The transverse-field Ising model on a ring of 8 with third-neighbour bonds, at Γ = 4

With Pauli matrices on 8 sites, H = C − Γ Σ Xᵢ and C = Σ J ZᵢZⱼ over 16 bonds:
J = 1 on 1–2, 1–4, 1–6, 1–8, 2–3, 2–5, 2–7, 3–4, 3–6, 3–8, 4–5, 4–7, 5–6, 5–8, 6–7, 7–8
Bound the lowest energy E₀.

Bounds are rounded outwards (lower ones down, upper ones up), and the values g(b) are rounded down before they are summed. Errors come from the printed bounds.

C is least, −16, in 2 configurations, such as {1,3,5,7} down. So −16 − 8×4 = −48 ≤ E₀ ≤ −32, the energy with every X = 1. Give each site half of its bonds' energy, of size at most ½Σ|J|. Xᵢ anticommutes with that, so E₀ ≥ −8×√(4² + 2²) ≥ −35.778.

No off-diagonal element is positive, so E₀ ≥ min Hψ/ψ over configurations, for any ψ > 0 (Barta). Take ψ = r^(C/2) with r = 0.887. If flipping site i raises C by 2bᵢ, then Hψ/ψ = Σ g(bᵢ) with g(b) = −b/2 − 4×0.887ᵇ, which is at least −4.477 at b = 4, −4.148 at 2, −4 at 0, −4.085 at −2, −4.462 at −4. The worst configuration at each value of C:
C | configurations | down spins of the worst | Hψ/ψ
−16 | 2 | {1,3,5,7} | 8g(4) ≥ −35.816
−8 | 16 | {1,3,5} | 3g(4) + 4g(2) + g(−4) ≥ −34.485
−4 | 32 | {1,2,3,5} | 6g(2) + 2g(−2) ≥ −33.058
0 | 156 | {1,3} | 2g(4) + 4g(0) + 2g(−4) ≥ −33.878
4 | 32 | {1,2} | 2g(2) + 6g(−2) ≥ −32.806
8 | 16 | {1} | g(4) + 4g(−2) + 3g(−4) ≥ −34.203
16 | 2 | {} | 8g(−4) ≥ −35.696
So Barta's bound is E₀ ≥ −35.816.

The eigenvector certifies −33.23970 ≤ E₀ ≤ −33.23969. It has mean X ≈ 0.94, and weight ≈ 0.080 on the 2 minima of C. Optimized Barta and Rayleigh bounds, with sizes counted after symmetry, and errors from that upper end relative to the 1.23969 that it gains below −32:
  log ψ ∝ C (1 parameter): −35.778 (205%) and −33.188 (4.2%)
  + ZᵢZⱼ at distance 2 (2 parameters): −33.371 (11%) and −33.23880 (0.072%)
  + any function of each bᵢ (4 parameters): −33.261 (1.7%) and −33.23955 (0.011%)
Minimizing ⟨H⟩ subject only to ⟨O†O⟩ ≥ 0 needs no enumeration. It gives −33.308 (5.5%; 7 moments) with O spanned by 1 and single Paulis, −33.308 (5.5%; 9 moments) with bond ZZ too and −33.24040 (0.057%; 21 moments, 0.2 s) with all bond strings.

The two simple lower bounds at other fields, each retuned:
Γ | anticommutation ≥ | r | Barta ≥ | E₀ ≤
0.25 | −16.13 | 0.5 | −16.13 | −16.06
1 | −17.89 | 0.697 | −17.90 | −17.00
3 | −28.85 | 0.8553 | −28.85 | −25.97
10 | −81.59 | 0.9516 | −81.61 | −80.41